Free energy of the three-state Potts antiferromagnet on the Cairo pentagonal lattice with two types of bond

The infinite Cairo pentagonal lattice has sites A to F in each cell (x,y). With a bare letter meaning cell 0, the bonds of type 1 are the translates of A–B, A–C, A–E(0,−1), B–C(1,0), B–D, B–F(0,−1), C–E, D–E and E–F(−1,0); those of type 2 are the translates of D–F. Each site has one of the colours a, b, c, and δᵢⱼ is 1 for equal colours and 0 otherwise. The Boltzmann weight has a factor (1/6)^δᵢⱼ for each bond of type 1 and (3/5)^δᵢⱼ for each bond of type 2. Z sums these weights on a box of N sites with free boundaries. Bound p = lim (ln Z)/N, which is −βf per site.

Bounds are rounded outwards (lower ones down, upper ones up). Gaps and percentages come from the printed numbers.

Label sublattices by x + y mod 2, and give the states a, b, c independent probabilities (1/22, 5/22, 8/11) on A₀ and C₁; (1/22, 8/11, 5/22) on A₁ and C₀; (8/9, 5/54, 1/54) on B₀ and E₁; (8/9, 1/54, 5/54) on B₁ and E₀; (1/29, 14/29, 14/29) on D and F. By Gibbs–Bogoliubov, p is at least any state's entropy plus its mean log weight, here 0.64232 + 0.16158 ln(1/6) + 0.07788 ln(3/5), so p ≥ 0.3130.

Order the sites by y, then x, then letter, and write the weight as a product of one factor W per site, which depends on that site and on a few earlier ones, its shield. Summing over the last site turns its W into a number R(shield), and so on backwards, so each site multiplies Z by between min R and max R. Moving a positive factor from some sites in one W to their translates in another leaves p unchanged, and can make R more even. Each site is numbered 0, and its shield 1, 2, … is the first k of its list, but always includes those before the semicolon, with which it interacts.
A: E(0,−1); F(0,−1), B(−1,0), F(−1,0), E(1,−1), F(1,−1), E(2,−1)
B: A, F(0,−1); F(−1,0), E(1,−1), F(1,−1), B(−1,0), E(2,−1)
C: A, B(−1,0); F(−1,0), B, E(−1,0), F(1,−1), E(1,−1)
D: B; F(−1,0), C, F(1,−1), E(1,−1), E(−1,0), E(2,−1)
E: D, C, F(−1,0); E(−1,0), B, F(1,−1), E(1,−1)
F: D; E, B, F(1,−1), E(1,−1), F(−1,0), E(2,−1)
Shield states are listed up to permuting the colours.

With nothing moved, only the sites that interact with site 0 matter.
A: W = (1/6)^δ₀₁, and R = 1/6 + 2 = 13/6 always.
B: W = (1/6)^(δ₀₁ + δ₀₂), so R(aa) = 1/36 + 2 = 73/36, R(ab) = 2×1/6 + 1 = 4/3.
C: W = (1/6)^(δ₀₁ + δ₀₂), so R(aa) = 1/36 + 2 = 73/36, R(ab) = 2×1/6 + 1 = 4/3.
D: W = (1/6)^δ₀₁, and R = 1/6 + 2 = 13/6 always.
E: W = (1/6)^(δ₀₁ + δ₀₂ + δ₀₃), so R(aaa) = 1/216 + 2 = 433/216, R(aab) = R(aba) = R(abb) = 1/36 + 1/6 + 1 = 43/36, R(abc) = 3×1/6 = 1/2.
F: W = (3/5)^δ₀₁, and R = 3/5 + 2 = 13/5 always.
Hence 13/6 × 4/3 × 4/3 × 13/6 × 1/2 × 13/5 ≤ e^(6p) ≤ 13/6 × 73/36 × 73/36 × 13/6 × 433/216 × 13/5, and 0.397 ≤ p ≤ 0.769.

At k = 2, move factors from 1,2 of A to 2,0 of F; 1,2 of B to 0,2 of A and 1,3 of E to 0,2 of D.
A: W = (1/6)^δ₀₁ · (6/5)^δ₁₂ · (3/2)^δ₀₂, so R(aa) = 3/10 + 2×6/5 = 27/10, R(ab) = 1/6 + 3/2 + 1 = 8/3.
B: W = (1/6)^(δ₀₁ + δ₀₂) · (2/3)^δ₁₂, so R(aa) = 1/54 + 2×2/3 = 73/54, R(ab) = 2×1/6 + 1 = 4/3.
C: W = (1/6)^(δ₀₁ + δ₀₂), so R(aa) = 1/36 + 2 = 73/36, R(ab) = 2×1/6 + 1 = 4/3.
D: W = (1/6)^δ₀₁ · (5/3)^δ₀₂, so R(aa) = 5/18 + 2 = 41/18, R(ab) = 1/6 + 5/3 + 1 = 17/6.
E: W = (1/6)^(δ₀₁ + δ₀₂ + δ₀₃) · (3/5)^δ₁₃, so R(aaa) = 1/360 + 2×3/5 = 433/360, R(aab) = R(abb) = 1/36 + 1/6 + 1 = 43/36, R(aba) = 1/60 + 1/10 + 3/5 = 43/60, R(abc) = 3×1/6 = 1/2.
F: W = (3/5)^δ₀₁ · (5/6)^δ₀₂, so R(aa) = 1/2 + 2 = 5/2, R(ab) = 3/5 + 5/6 + 1 = 73/30.
Hence 8/3 × 4/3 × 4/3 × 41/18 × 1/2 × 73/30 ≤ e^(6p) ≤ 27/10 × 73/54 × 73/36 × 17/6 × 433/360 × 5/2, and 0.429 ≤ p ≤ 0.691.

At k = 3, move factors from 1,2 of A to 2,0 of F; 1,2 of B to 0,2 of A; 1,2 of C to 0,3 of A; 1,2 of D to 0,3 of B; 2,3 of E to 0,3 of C; 1,2 of E to 0,3 of D and 1,3 of E to 0,2 of D.
A: W = (1/6)^δ₀₁ · (6/5)^δ₁₂ · (3/2)^δ₀₂ · (7/5)^δ₀₃, so R(aaa) = 21/50 + 2×6/5 = 141/50, R(aab) = 3/10 + 42/25 + 6/5 = 159/50, R(aba) = 7/30 + 3/2 + 1 = 41/15, R(abb) = 1/6 + 21/10 + 1 = 49/15, R(abc) = 1/6 + 3/2 + 7/5 = 46/15.
B: W = (1/6)^(δ₀₁ + δ₀₂) · (2/3)^δ₁₂ · (8/9)^δ₀₃, so R(aaa) = 4/243 + 2×2/3 = 328/243, R(aab) = 1/54 + 16/27 + 2/3 = 23/18, R(aba) = R(abb) = 4/27 + 1/6 + 1 = 71/54, R(abc) = 2×1/6 + 8/9 = 11/9.
C: W = (1/6)^(δ₀₁ + δ₀₂) · (5/7)^δ₁₂ · (4/3)^δ₀₃, so R(aaa) = 5/189 + 2×5/7 = 275/189, R(aab) = 5/252 + 20/21 + 5/7 = 425/252, R(aba) = R(abb) = 2/9 + 1/6 + 1 = 25/18, R(abc) = 2×1/6 + 4/3 = 5/3.
D: W = (1/6)^δ₀₁ · (9/8)^δ₁₂ · (4/3)^(δ₀₂ + δ₀₃), so R(aaa) = 1/3 + 2×9/8 = 31/12, R(aab) = 1/4 + 3/2 + 9/8 = 23/8, R(aba) = 2/9 + 4/3 + 1 = 23/9, R(abb) = 1/6 + 16/9 + 1 = 53/18, R(abc) = 1/6 + 2×4/3 = 17/6.
E: W = (1/6)^(δ₀₁ + δ₀₂ + δ₀₃) · (3/4)^(δ₁₂ + δ₁₃ + δ₂₃), so R(aaa) = 1/512 + 2×27/64 = 433/512, R(aab) = R(aba) = R(abb) = 1/48 + 1/8 + 3/4 = 43/48, R(abc) = 3×1/6 = 1/2.
F: W = (3/5)^δ₀₁ · (5/6)^δ₀₂, so R(aaa) = R(aab) = 1/2 + 2 = 5/2, R(aba) = R(abb) = R(abc) = 3/5 + 5/6 + 1 = 73/30.
Hence 41/15 × 11/9 × 25/18 × 23/9 × 1/2 × 73/30 ≤ e^(6p) ≤ 49/15 × 328/243 × 425/252 × 53/18 × 43/48 × 5/2, and 0.444 ≤ p ≤ 0.649.

Next, arbitrary moved factors are optimized for each side separately, the lower one by a local search. The upper bound is then the Markov entropy decomposition, which replaces the entropy per site by that of a site given its shield. Gaps are relative to Δ = p − 0.1744, the gain over uniformly random states, which is 0.405 at the midpoint of the best bounds.
k | shield states | p ≥ | p ≤ | gap/Δ | time
1 | 12 | 0.397 | 0.769 | 92% | 0.1 s
2 | 15 | 0.440 | 0.684 | 60% | 0.1 s
3 | 30 | 0.530 | 0.621 | 22% | 0.1 s
4 | 84 | 0.561 | 0.596 | 8.6% | 0.2 s
5 | 246 | 0.569 | 0.588 | 4.7% | 0.2 s
6 | 732 | 0.5771 | 0.5807 | 0.89% | 0.8 s
7 | 2,190 | 0.5777 | 0.5801 | 0.59% | 6 s

The Bethe approximation, 0.5866, lies 1.6% of Δ above the best upper bound. At k = 5, the upper bound is 0.769 with nothing moved, no better with one-site factors, 0.610 with pairs, 0.589 with triples and 0.588 with four-site factors, as with all factors.

The local distribution that attains the k = 7 upper bound has, uncertified, ⟨δᵢⱼ⟩ = 0.082 on type 1 and ⟨δᵢⱼ⟩ = 0.253 on type 2, against 0.108 and 0.467 in the product state. With the weight (3/5)^(δᵢⱼ) changed to w^(δᵢⱼ), the bounds on p are these.
w | product state ≥ | k = 5 ≥ | k = 5 ≤
1/4 | 0.255 | 0.542 | 0.562
2/5 | 0.281 | 0.554 | 0.574
1/2 | 0.298 | 0.562 | 0.581
3/5 | 0.313 | 0.569 | 0.588
2/3 | 0.321 | 0.574 | 0.593
3/4 | 0.330 | 0.579 | 0.599
5/6 | 0.338 | 0.585 | 0.604